Order of two Bloch levels at A in a tetragonal lattice with space group P4/nbm

A particle in the infinite continuum has H = −∇² + V, with

V = 0.3 C₁ − 0.5 C₂ − 0.3 C₃
C₁ = cos z
C₂ = sin x sin y
C₃ = sin 2x cos y sin z − cos x sin 2y sin z

The coordinates are the phases bᵢ·r of the cell's reciprocal basis, so ∇² = ∂x² + ∂y² + 0.75∂z², with energies in units of ħ²b₁²/2m. Reciprocal vectors G = (h, j, l) have integer entries, and |G|² = h² + j² + 0.75l².

At Bloch vector k = (1/2, 1/2, 1/2), sector A is even under (x, y, z) → (−y + π, −x + π, −z), and odd under (−y, −x, z) and (y + π, x + π, z). Sector B is even under (x + π, y + π, −z), and odd under (−y, −x, z) and (y + π, x + π, z). Bound their lowest levels, E_A and E_B, and Δ = E_B − E_A.

Bounds are rounded outwards (lower ones down, upper ones up), and each term in a sum's upper bound is rounded up. Percentages, and bounds on Δ for this V, come from the printed numbers.

Term by term V ≥ −(0.3×1 + 0.5×1 + 0.3×2) = −1.4, and subdividing the cell proves V ≥ v = −0.801.

Sector A has symmetrized waves of kinetic energy 0.6875, 2.1875, 2.6875, …, of which ten are needed.

function | kinetic energy t | mean square
f₁ = sin(x/2 + y/2) cos(z/2) | 0.6875 | 1/4
f₂ = sin(x/2 + y/2) cos(3z/2) | 2.1875 | 1/4
f₃ = cos(3x/2 + y/2) sin(z/2) − cos(x/2 + 3y/2) sin(z/2) | 2.6875 | 1/2
f₄ = sin(3x/2 − y/2) cos(z/2) − sin(x/2 − 3y/2) cos(z/2) | 2.6875 | 1/2
f₅ = cos(3x/2 + y/2) sin(3z/2) − cos(x/2 + 3y/2) sin(3z/2) | 4.1875 | 1/2
f₆ = sin(3x/2 + 3y/2) cos(z/2) | 4.6875 | 1/4
f₇ = cos(5x/2 − y/2) sin(z/2) − cos(x/2 − 5y/2) sin(z/2) | 6.6875 | 1/2
f₈ = cos(5x/2 − y/2) sin(3z/2) − cos(x/2 − 5y/2) sin(3z/2) | 8.1875 | 1/2
f₉ = cos(5x/2 + 3y/2) sin(z/2) − cos(3x/2 + 5y/2) sin(z/2) | 8.6875 | 1/2
f₁₀ = cos(5x/2 + 3y/2) sin(3z/2) − cos(3x/2 + 5y/2) sin(3z/2) | 10.1875 | 1/2

C₁f₁ = (1/2) f₁ + (1/2) f₂
C₂f₁ = (1/4) f₁ + (1/4) f₄ − (1/4) f₆
C₃f₁ = (1/8) f₃ + (1/8) f₅ − (1/8) f₇ − (1/8) f₈ − (1/8) f₉ − (1/8) f₁₀
Vf₁ = 0.025 f₁ + 0.15 f₂ − 0.0375 f₃ − 0.125 f₄ − 0.0375 f₅ + 0.125 f₆ + 0.0375 f₇ + 0.0375 f₈ + 0.0375 f₉ + 0.0375 f₁₀

So f₁ has energy θ = 0.6875 + 0.025 = 0.7125, and squared couplings (after normalization) w₂ = 0.15² = 0.0225, w₃ = 0.0375²×2 = 0.0028125, w₄ = 0.125²×2 = 0.03125, w₅ = 0.0375²×2 = 0.0028125, w₆ = 0.125² = 0.015625, w₇ = 0.0375²×2 = 0.0028125, w₈ = 0.0375²×2 = 0.0028125, w₉ = 0.0375²×2 = 0.0028125 and w₁₀ = 0.0375²×2 = 0.0028125. Orthogonal to f₁, H ≥ t + v ≥ 2.1875 − 0.801 = 1.3865. By the Schur complement, any E below 1.3865 with Σ w/(t + v − E) ≤ θ − E is a lower bound. At E = 0.646 the sum is 0.0225/0.7405 + 0.0340625/1.2405 + 0.0028125/2.7405 + 0.015625/3.2405 + 0.0028125/5.2405 + 0.0028125/6.7405 + 0.0028125/7.2405 + 0.0028125/8.7405 ≤ 0.0304 + 0.0275 + 0.0011 + 0.0049 + 0.0006 + 0.0005 + 0.0004 + 0.0004 = 0.0658, and θ − E = 0.0665, so E_A ≥ 0.646. Temple's inequality, with variance Σw = 0.08625 and the second level at least 1.3865, gives 0.7125 − 0.08625/0.674 ≥ 0.584. V averages 0.025 in f₄, so f₁ + u f₄ has energy (0.7125 − 0.5 u + 5.425 u²)/(1 + 2 u²), and u = 0.062 gives E_A ≤ 0.697.

Sector B starts at t = 0.6875, 2.1875, 2.6875, …, of which ten are needed.

function | t | mean square
g₁ = sin(x/2 + y/2) sin(z/2) | 0.6875 | 1/4
g₂ = sin(x/2 + y/2) sin(3z/2) | 2.1875 | 1/4
g₃ = cos(3x/2 + y/2) cos(z/2) − cos(x/2 + 3y/2) cos(z/2) | 2.6875 | 1/2
g₄ = sin(3x/2 − y/2) sin(z/2) − sin(x/2 − 3y/2) sin(z/2) | 2.6875 | 1/2
g₅ = cos(3x/2 + y/2) cos(3z/2) − cos(x/2 + 3y/2) cos(3z/2) | 4.1875 | 1/2
g₆ = sin(3x/2 + 3y/2) sin(z/2) | 4.6875 | 1/4
g₇ = cos(5x/2 − y/2) cos(z/2) − cos(x/2 − 5y/2) cos(z/2) | 6.6875 | 1/2
g₈ = cos(5x/2 − y/2) cos(3z/2) − cos(x/2 − 5y/2) cos(3z/2) | 8.1875 | 1/2
g₉ = cos(5x/2 + 3y/2) cos(z/2) − cos(3x/2 + 5y/2) cos(z/2) | 8.6875 | 1/2
g₁₀ = cos(5x/2 + 3y/2) cos(3z/2) − cos(3x/2 + 5y/2) cos(3z/2) | 10.1875 | 1/2

C₁g₁ = −(1/2) g₁ + (1/2) g₂
C₂g₁ = (1/4) g₁ + (1/4) g₄ − (1/4) g₆
C₃g₁ = (1/8) g₃ − (1/8) g₅ − (1/8) g₇ + (1/8) g₈ − (1/8) g₉ + (1/8) g₁₀
Vg₁ = −0.275 g₁ + 0.15 g₂ − 0.0375 g₃ − 0.125 g₄ + 0.0375 g₅ + 0.125 g₆ + 0.0375 g₇ − 0.0375 g₈ + 0.0375 g₉ − 0.0375 g₁₀

Here θ = 0.6875 − 0.275 = 0.4125, and w₂ = 0.15² = 0.0225, w₃ = 0.0375²×2 = 0.0028125, w₄ = 0.125²×2 = 0.03125, w₅ = 0.0375²×2 = 0.0028125, w₆ = 0.125² = 0.015625, w₇ = 0.0375²×2 = 0.0028125, w₈ = 0.0375²×2 = 0.0028125, w₉ = 0.0375²×2 = 0.0028125 and w₁₀ = 0.0375²×2 = 0.0028125. E must stay below 2.1875 − 0.801 = 1.3865. At E = 0.36 the sum is 0.0225/1.0265 + 0.0340625/1.5265 + 0.0028125/3.0265 + 0.015625/3.5265 + 0.0028125/5.5265 + 0.0028125/7.0265 + 0.0028125/7.5265 + 0.0028125/9.0265 ≤ 0.0220 + 0.0224 + 0.0010 + 0.0045 + 0.0006 + 0.0005 + 0.0004 + 0.0004 = 0.0518, and θ − E = 0.0525, so E_B ≥ 0.36. Temple's inequality, with variance Σw = 0.08625, gives 0.4125 − 0.08625/0.974 ≥ 0.323. V averages −0.275 in g₄, so g₁ + u g₄ has energy (0.4125 − 0.5 u + 4.825 u²)/(1 + 2 u²), and u = 0.062 gives E_B ≤ 0.397.

So far −0.337 ≤ Δ ≤ −0.249, which already puts B lower. Now let P project on a sector's n functions of least kinetic energy, listed above or not. Ritz's upper bound ignores the rest. Schur's lower bound keeps the couplings to them, but lowers V to −0.801 among them. Aronszajn's lowers W = V + 0.801 ≥ 0 to WP(PWP)⁻¹PW, and also bounds the second level, which Temple's inequality needs.

sector | n | Ritz (upper) | Schur | Aronszajn | Temple | (upper − best lower)/splitting | time
A | 1 | 0.713 | 0.647 | 0.651 | 0.593 | 21% | 4 ms
A | 4 | 0.6795 | 0.6719 | 0.6720 | 0.6575 | 2.5% | 4 ms
A | 9 | 0.6750 | 0.6732 | 0.6732 | 0.6668 | 0.61% | 5 ms
A | 21 | 0.673483 | 0.673470 | 0.673470 | 0.673376 | 0.0044% | 6 ms
A | 48 | 0.67347196 | 0.67347115 | 0.67347115 | 0.67346114 | 0.00027% | 10 ms
B | 1 | 0.413 | 0.361 | 0.365 | 0.328 | 16% | 4 ms
B | 4 | 0.3831 | 0.3762 | 0.3763 | 0.3659 | 2.3% | 4 ms
B | 9 | 0.3785 | 0.3771 | 0.3771 | 0.3728 | 0.47% | 5 ms
B | 21 | 0.3772638 | 0.3772549 | 0.3772550 | 0.3771978 | 0.0030% | 6 ms
B | 48 | 0.37725613 | 0.37725549 | 0.37725549 | 0.37724898 | 0.00022% | 10 ms

Hence −0.29621647 ≤ Δ ≤ −0.29621502, and B is lower. Among all the levels at this k (uncertified), E_A is shared by bands 5 and 6 and E_B is shared by bands 1 and 2.

First-order perturbation theory gives Δ = −0.3. Second order gives 0.7125 − 0.0225/1.5 − 0.0340625/2 − 0.0028125/3.5 − 0.015625/4 − 0.0028125/6 − 0.0028125/7.5 − 0.0028125/8 − 0.0028125/9.5 ≈ 0.67427 for A, which is provably too high, by about 0.27% of |Δ|. For B it gives 0.4125 − 0.0225/1.5 − 0.0340625/2 − 0.0028125/3.5 − 0.015625/4 − 0.0028125/6 − 0.0028125/7.5 − 0.0028125/8 − 0.0028125/9.5 ≈ 0.37427, which is provably too low, by about 1.0% of |Δ|.

By Hellmann–Feynman, ⟨C⟩ is a level's slope in that term's amplitude. The means in the converged states are uncertified, and the last column is proved.

term | mean in f₁ | in state A | in g₁ | in state B | Δ without the term
C₁ | 1/2 | 0.38 | −1/2 | −0.58 | [−0.000001, 0.000001]
C₂ | 1/4 | 0.32 | 1/4 | 0.33 | [−0.296, −0.295]
C₃ | 0 | 0.02 | 0 | 0.02 | [−0.298, −0.297]